A biaxial molecular magnet of spin 6 in a field along its medium axis: bounds from sums of squares

A giant spin has the anisotropy D S_z² + E′(S_x² − S_y²), with D = 1 and E′ = 0.3, so that y is its easy axis and z its hard one. The Zeeman field is (15, 0, 0). On the 13 states of S = 6, with [S_x, S_y] = iS_z,
H = 0.3 S_x² − 0.3 S_y² + S_z² − 15 S_x.
Bound the lowest eigenvalue E.

Bounds are rounded outwards (lower ones down, upper ones up). Gaps and percentages come from the printed numbers, unless stated otherwise.

A coherent state along the unit vector n has ⟨S_x²⟩ = 33 n_x² + 3, so ⟨H⟩ = 9.9 n_x² − 9.9 n_y² + 33 n_z² − 90 n_x + 3. At n = (1, 0, 0), E ≤ −77.100. At the unrounded minimum the curvatures of ⟨H⟩/S are 8.400 and 22.70, so harmonic fluctuations would lower its −77.1000 by (√22.70 − √8.400)²/4, to −77.9707 (uncertified). With m the projection on the unrounded best n, the states m = 5 and 4 lie 15.6 and 31.0 above m = 6, and |⟨6|H|4⟩| ≈ 5.28. Mixing m ≥ 4 gives E ≤ −77.9748, m ≥ 2 gives E ≤ −78.0263 and m ≥ −2 gives E ≤ −78.0281.

Berezin–Lieb. H is an integral over coherent-state projectors, which resolve the identity, of a function found by S_x → 7 n_x and S_x² → 7·7.5 n_x² − 3.5. So E is at least that function's minimum on the sphere. The function is 15.75 n_x² − 15.75 n_y² + 52.5 n_z² − 105 n_x − 3.5. Adding 36.75 (n² − 1) and completing squares, E ≥ −3.5 − 36.75 − 52.5²/52.5 ≥ −92.750.

Real squares. Adding 0.86 times the Casimir S_x² + S_y² + S_z² = 42 gives H + 36.12 = 1.16 S_x² + 0.56 S_y² + 1.86 S_z² − 15 S_x. Completing each square, E ≥ −36.12 − 7.5²/1.16 ≥ −84.612. Equality would need the sharp values S_x ≈ 6.47, S_y = 0 and S_z = 0, against ΔS_y ΔS_z ≥ |⟨S_x⟩|/2 ≈ 3.235.

Complex squares are positive too, and bring in the commutators:
A = 1.178 S_x − 6.98, A†A = 1.387684 S_x² − 16.44488 S_x + 48.7204,
B = 1.878 S_z − 1.04 iS_y, B†B = 1.0816 S_y² + 3.526884 S_z² − 1.95312 S_x.
With 0.878 times the Casimir,
H + 36.876 = 1.178 S_x² + 0.578 S_y² + 1.878 S_z² − 15 S_x = A†A/1.178 + B†B/1.878 + r S_y² − 6.98²/1.178,
where r = 0.578 − 1.04²/1.878 ≈ 0.0021 > 0. So E ≥ −36.876 − 6.98²/1.178 ≥ −78.235.

Diagonalization gives E ≤ −78.028102, which is about 0.928 below the best coherent state's −77.1000. Gaps are shares of that 0.928. The ground state's unrounded moments give ⟨A†A/1.178⟩ ≈ 0.15, ⟨B†B/1.878⟩ ≈ 0.042 and ⟨r S_y²⟩ ≈ 0.0099. The harmonic estimate is too high by 6.2%. The best sums of squares of polynomials of degree d in the spin give these bounds, beside the (uncertified) moments of their dual solutions. Each row has its own certificate, which isn't printed, so d = 1 can beat the rounded squares above.
d | operators | E ≥ | gap | ⟨S_x²⟩ | ⟨S_y²⟩ | ⟨S_z²⟩ | ⟨S_x⟩ | time
1 | 4 | −78.223475 | 21% | 35.03 | 5.33 | 1.64 | 5.92 | 20 ms
2 | 9 | −78.028105 | 0.00032% | 35.37 | 4.79 | 1.84 | 5.94 | 50 ms
exact | – | −78.028103 | – | 35.37 | 4.79 | 1.84 | 5.94 | –

For other spins, with the linear terms multiplied by S/6, the energy, that scale and each method's gap are below. The row S = 6 uses the figures above, and the others unrounded ones.
S | E ≤ | scale | Berezin–Lieb | real squares | d = 1 | d = 2
3 | −19.163 | 0.414 | 1797% | 778% | 45% | ≤0.01%
6 | −78.028 | 0.928 | 1586% | 709% | 21% | 0.00032%
12 | −314.567 | 1.97 | 1488% | 678% | 10% | ≤0.01%
24 | −1262.854 | 4.05 | 1440% | 662% | 5.0% | ≤0.01%